Klein–Gordon levels of a spinless particle in an inverse square root, from both sides

In the continuum in three dimensions (ħ = c = 1, unit mass), (E − V)²ψ = (1 − ∇²)ψ with V = −0.5/√r. Bound the lowest positive E for ℓ = 0, ℓ = 1 and ℓ = 2. Errors are relative to the binding energy 1 − E.

Bounds are rounded outwards (lower ones down, upper ones up). Errors come from the printed numbers.

In each sector, and for any φ(r), completing a square gives 1 − ∇² ≥ M = 1 + φ′ + (2ℓ + 2)φ/r − φ². A solution needs (E − V)² ≥ M somewhere, and V ≤ 0, so E ≥ inf L with L = V + √M. From above, a trial energy E < 1 is at or above the level once ⟨(E − V)²⟩ ≥ 1 + ⟨p²⟩ in some state, so any reduced radial function u gives E ≤ ⟨V⟩ + √(1 + ⟨p²⟩ − ⟨V²⟩ + ⟨V⟩²). From a simple start, and with coefficients from convex optimization, each step adds the term that does best and can be rounded and proved in interval arithmetic, with near ties going to the shorter formula. A few of the others, picked by rank, are compared with it, using unrounded and uncertified optima. The tables give L at a few radii, the lower bound's error, and the time to round and prove it. Errors are measured from the middle of a validated node count's interval.

Take ℓ = 0.
1. With φ = 0.4, M = 0.8/r + 0.84 and L ≥ 0.759, tightest at r ≈ 2.1.
2. Adding 1/(2 + r) removes 95% of the error. That gain would be 93% as large with e^(−0.5r) and 59% with r/√(100 + r²). With φ = 0.517 − 0.54/(2 + r), M = 1.034/r + 0.732711 − 1.08/(r(2 + r)) + 0.55836/(2 + r) + 0.2484/(2 + r)² and L ≥ 0.7728, tightest at r ≈ 3.7.
3. Adding e^(−0.5r) removes 63% of the error. That gain would be 86% as large with r/(25 + r²) and 19% with 1/(0.1 + r). With φ = 0.552 − 0.818/(2 + r) + 0.0931e^(−0.5r), M = 1.104/r + 0.695296 − 1.636/(r(2 + r)) + 0.903072/(2 + r) + 0.1862e^(−0.5r)/r − 0.1493324e^(−0.5r) + 0.148876/(2 + r)² + 0.1523116e^(−0.5r)/(2 + r) − 0.00866761e^(−r) and L ≥ 0.77324, tightest at r ≈ 0.78, 3.1 and 8.7.
4. Adding r/(25 + r²) removes 39% of the error. That gain would be 54% as large with r e^(−10r) and 5.6% with e^(−0.2r). With φ = 0.546 − 1.2/(2 + r) + 0.2838e^(−0.5r) + 0.448r/(25 + r²), φ′ + 2φ/r = 1.092/r − 1.2(4 + r)/(r(2 + r)²) + 0.1419(4/r − 1)e^(−0.5r) + 0.448(75 + r²)/(25 + r²)² and L ≥ 0.77334, tightest at r ≈ 0.86, 2.0 and 6.7.
A node count gives 0.773497 < E < 0.773498.
step | L(0.5) | L(1.5) | L(3) | L(5.2) | L(9) | error | time
1 | 0.855 | 0.764 | 0.763 | 0.778 | 0.797 | 6.4% | 10 ms
2 | 0.77607 | 0.77333 | 0.77292 | 0.77323 | 0.77647 | 0.31% | 60 ms
3 | 0.77460 | 0.77352 | 0.77325 | 0.77336 | 0.77327 | 0.11% | 0.1 s
4 | 0.77441 | 0.77336 | 0.77337 | 0.77336 | 0.77343 | 0.070% | 0.3 s
u = r e^(−0.41r) has ⟨p²⟩ = 0.1681, ⟨V⟩ = −3√82 √π/160 ≈ −0.300942 and ⟨V²⟩ = 41/400 = 0.1025, so the root is about 1.075252 and E ≤ 0.77431 (0.36%). u = r e^(−0.453√(r² + 1.44)) has ⟨p²⟩ ≈ 0.167163, ⟨V⟩ ≈ −0.301869 and ⟨V²⟩ ≈ 0.101412, so the root is about 1.075582 and E ≤ 0.77372 (0.098%). The Schrödinger level, near 0.78098 with its rest mass, is too high by about 3.3%.

Take ℓ = 1.
1. With φ = 0.33, M = 1.32/r + 0.8911 and L ≥ 0.8499, tightest at r ≈ 6.3.
2. Adding r/(5 + r) removes 97% of the error. That gain would be 95% as large with e^(−0.2r). With φ = 0.18 + 0.2423r/(5 + r), M = 0.72/r + 0.9676 + 1.2115/(5 + r) − 0.087228r/(5 + r) − 0.2423r/(5 + r)² − 0.05870929r²/(5 + r)² and L ≥ 0.85443, tightest at r ≈ 3.2 and 8.3.
3. Adding r e^(−0.5r) removes 82% of the error. That gain would be 89% as large with e^(−0.2r). With φ = 0.16 + 0.27243r/(5 + r) + 0.0114r e^(−0.5r), φ′ + 4φ/r = 0.64/r + 0.27243(25 + 4r)/(5 + r)² + 0.0057(10 − r)e^(−0.5r) and L ≥ 0.854537, tightest at r ≈ 2.5, 4.8 and 11.
A node count gives 0.8545612 < E < 0.8545613.
step | L(2) | L(4.3) | L(7) | L(11) | L(20) | error | time
1 | 0.8919 | 0.8534 | 0.8501 | 0.8548 | 0.8665 | 3.2% | 10 ms
2 | 0.85519 | 0.85450 | 0.85446 | 0.85455 | 0.85616 | 0.090% | 60 ms
3 | 0.854595 | 0.854539 | 0.854552 | 0.854539 | 0.855107 | 0.017% | 0.2 s
u = r² e^(−0.32r) has ⟨p²⟩ = 64/625 = 0.1024, ⟨V⟩ = −7√π/64 ≈ −0.193862 and ⟨V²⟩ = 1/25 = 0.04, so the root is about 1.048800 and E ≤ 0.85494 (0.26%). u = r^2.3 e^(−0.368r) has ⟨p²⟩ ≈ 0.1030400, ⟨V⟩ ≈ −0.1946487 and ⟨V²⟩ ≈ 0.0400000, so the root is about 1.0492512 and E ≤ 0.854603 (0.029%).

Take ℓ = 2.
1. With φ = 0.28, M = 1.68/r + 0.9216 and L ≥ 0.8856, tightest at r ≈ 10.
2. Adding r/(10 + r) removes 98% of the error. That gain would be 98% as large with e^(−0.1r). With φ = 0.162 + 0.2192r/(10 + r), M = 0.972/r + 0.973756 + 1.5344/(10 + r) − 0.0710208r/(10 + r) − 0.2192r/(10 + r)² − 0.04804864r²/(10 + r)² and L ≥ 0.888128, tightest at r ≈ 7.4 and 16.
3. Adding r/(25 + r²) removes 81% of the error. That gain would be 68% as large with e^(−0.5r). With φ = 0.1347 + 0.2496r/(10 + r) + 0.1464r/(25 + r²), φ′ + 6φ/r = 0.8082/r + 0.4992(35 + 3r)/(10 + r)² + 0.732(35 + r²)/(25 + r²)² and L ≥ 0.8881663, tightest at r ≈ 7.9 and 15.
A node count gives 0.88817505 < E < 0.88817506.
step | L(4) | L(7.9) | L(12) | L(17) | L(20) | error | time
1 | 0.9083 | 0.8871 | 0.8860 | 0.8889 | 0.8910 | 2.3% | 10 ms
2 | 0.889153 | 0.888132 | 0.888151 | 0.888131 | 0.888161 | 0.042% | 70 ms
3 | 0.8881711 | 0.8881664 | 0.8881696 | 0.8881717 | 0.8882010 | 0.0078% | 0.2 s
u = r³ e^(−0.28r) has ⟨p²⟩ = 49/625 = 0.0784, ⟨V⟩ = −231√14 √π/10240 ≈ −0.149607 and ⟨V²⟩ = 7/300 ≈ 0.023333, so the root is about 1.038003 and E ≤ 0.88840 (0.20%). u = r^3.51 e^(−0.326r) has ⟨p²⟩ ≈ 0.0780088, ⟨V⟩ ≈ −0.1496920 and ⟨V²⟩ ≈ 0.0232194, so the root is about 1.0378811 and E ≤ 0.888190 (0.013%).

Without the node counts, the best bounds above put the steps from one of these levels to the next between 0.08081 and 0.08127, and between 0.033563 and 0.033653.